The monomer–dimer gas on a two-dimensional net with coordination 4, 5 and 6

The infinite net has sites A to E in each cell (r₁,r₂). The bonds are A–A(0,1), A–B, A–D, A–D(0,−1), B–B(0,1), B–C(−1,0), C–C(0,1), C–E, C–E(0,−1), D–D(0,1), D–E, D–E(0,−1) and their translates, where a bare letter means cell 0. Dimers cover bonds, no two sharing a site, with activity z = 1/2. Bound the pressure p = lim (ln Z)/N per site.

Bounds are rounded outwards (lower ones down, upper ones up). Gaps and percentages come from the printed numbers.

By Heilmann–Lieb the matching polynomial's roots are real, with squares x ≤ 4(6 − 1) = 20. So p is the mean of g(x) = ½ ln(1 + (1/2)x), whose derivatives alternate in sign. By Godsil, ⟨xᵏ⟩ counts closed walks of length 2k on the tree of self-avoiding paths.

From A, the paths of 1, 2, … steps number 5, 21, 78, 272, 934, and the closed walks of 2, 4, … steps 5, 5² + 2×4 + 3 + 2×5 = 46, 5³ + 2×5×21 + 2×4² + 3² + 2×5² + 78 = 504, then 5986 and 74400.
From B, the paths of 1, 2, … steps number 4, 14, 54, 196, 710, and the closed walks of 2, 4, … steps 4, 4² + 2×4 + 2×3 = 30, 4³ + 2×4×14 + 2×4² + 2×3² + 54 = 280, then 2936 and 33106.
From C, the paths of 1, 2, … steps number 5, 17, 60, 224, 802, and the closed walks of 2, 4, … steps 5, 5² + 3×3 + 2×4 = 42, 5³ + 2×5×17 + 3×3² + 2×4² + 60 = 414, then 4448 and 50580.
From D, the paths of 1, 2, … steps number 6, 24, 86, 296, 988, and the closed walks of 2, 4, … steps 6, 6² + 2×4 + 2×5 + 2×3 = 60, 6³ + 2×6×24 + 2×4² + 2×5² + 2×3² + 86 = 690, then 8454 and 107310.
From E, the paths of 1, 2, … steps number 4, 18, 66, 228, 792, and the closed walks of 2, 4, … steps 4, 4² + 2×4 + 2×5 = 34, 4³ + 2×4×18 + 2×4² + 2×5² + 66 = 356, then 4092 and 49558.
With four rings of 3 bonds per cell, the mean first departs from that on the tree of all non-reversing paths at k = 3: 2268/5 − 6×4/5 = 2244/5.

For k = 0, 1, …, the moments mₖ = ⟨xᵏ⟩ begin 1, 24/5, 212/5, 2244/5, 25916/5, 314954/5, 3956756/5, 50872034/5. The means of (20 − x)xᵏ begin 76/5, 268/5, 1996/5, 18964/5, 203366/5, 2342324/5.

A Gauss, Radau or Lobatto rule replaces the spectrum by a few weighted nodes with the same moments up to order K, fixing none, one or both ends of x's range as nodes. The others are the roots of a polynomial that is orthogonal under the weight which vanishes at those ends. The rule integrates a Hermite interpolant of g, whose remainder has one sign, so rules with a node at 0 give lower bounds and the others upper bounds.
K = 1: Lobatto gives (19/25) g(0) + (6/25) g(20), so p ≥ 0.287.
   Gauss gives g(24/5), so p ≤ 0.612.
K = 2: Radau gives (121/265) g(0) + (144/265) g(53/6), so p ≥ 0.459.
   Radau gives 0.9227 g(67/19) + (121/1565) g(20) ≈ 0.469 + 0.093, so p ≤ 0.562.
K = 3: Lobatto gives 0.4002 g(0) + 0.5733 g(499/67) + 0.02649 g(20) ≈ 0 + 0.4451 + 0.0318, so p ≥ 0.476.
   Gauss, from the roots of 121x² − 1533x + 2228, gives 0.6647 g(1.675) + 0.3353 g(10.99) ≈ 0.202 + 0.314, so p ≤ 0.516.
K = 4: Radau, from the roots of 557x² − 9141x + 28666, gives 0.29324 g(0) + 0.47883 g(4.222) + 0.22793 g(12.19) ≈ 0 + 0.272 + 0.223, so p ≥ 0.495.
   Radau, from the roots of 832x² − 9441x + 11441, gives 0.6123 g(1.380) + 0.3787 g(9.968) + 0.009014 g(20) ≈ 0.161 + 0.339 + 0.011, so p ≤ 0.511.
K = 5: Lobatto, from the roots of 137292x² − 2081243x + 5785655, gives 0.2696 g(0) + 0.46255 g(3.6669) + 0.26487 g(11.492) + 0.002996 g(20) ≈ 0 + 0.24087 + 0.25281 + 0.00359, so p ≥ 0.4972.
   Gauss, from the roots of 84060x³ − 1689919x² + 8258727x − 5715452, gives 0.4799 g(0.8259) + 0.3538 g(6.386) + 0.16633 g(12.892) ≈ 0.0829 + 0.2536 + 0.1670, so p ≤ 0.5035.

Gaps are relative to the last row's midpoint, p ≈ 0.501, and some odd K are skipped.
K | p ≥ | p ≤ | gap/p
6 | 0.5000 | 0.5027 | 0.54%
7 | 0.5003 | 0.5015 | 0.24%
8 | 0.50087 | 0.50134 | 0.094%
10 | 0.501016 | 0.501105 | 0.018%
12 | 0.501044 | 0.501063 | 0.0038%
13 | 0.5010471 | 0.5010550 | 0.0016%
These rules and 13 exact moments took 4 s. The Mayer series begins 6/5 − 53/20 + 187/20 − 6479/160 ≈ −32.59, with growing terms. At K = 8, knowing only x ≤ 40 gives p ≤ 0.50141, and having no ceiling p ≤ 0.50148, which multiply the gap by 1.1 and 1.3.

The covered share of the sites is ρ = ⟨zx/(1 + zx)⟩. Its derivatives in x alternate too, and the rules without the top node are Padé approximants. These are the first few.
ρ ≤ 24z/(5 + 24z) ≤ 0.7059
ρ ≥ 144z/(30 + 265z) ≥ 0.4430
ρ ≤ (2904z + 11140z²)/(605 + 7665z + 11140z²) ≤ 0.5867
ρ ≥ (13368z + 101300z²)/(2785 + 45705z + 143330z²) ≥ 0.5207
ρ ≤ (2017440z + 22737336z² + 28577260z³)/(420300 + 8449595z + 41293635z² + 28577260z³) ≤ 0.5537
K = 13 gives 0.543028 ≤ ρ ≤ 0.543105. The Bethe approximation, which ignores rings, gives p ≈ 0.5021, and that lies 0.21% of p above the upper bound.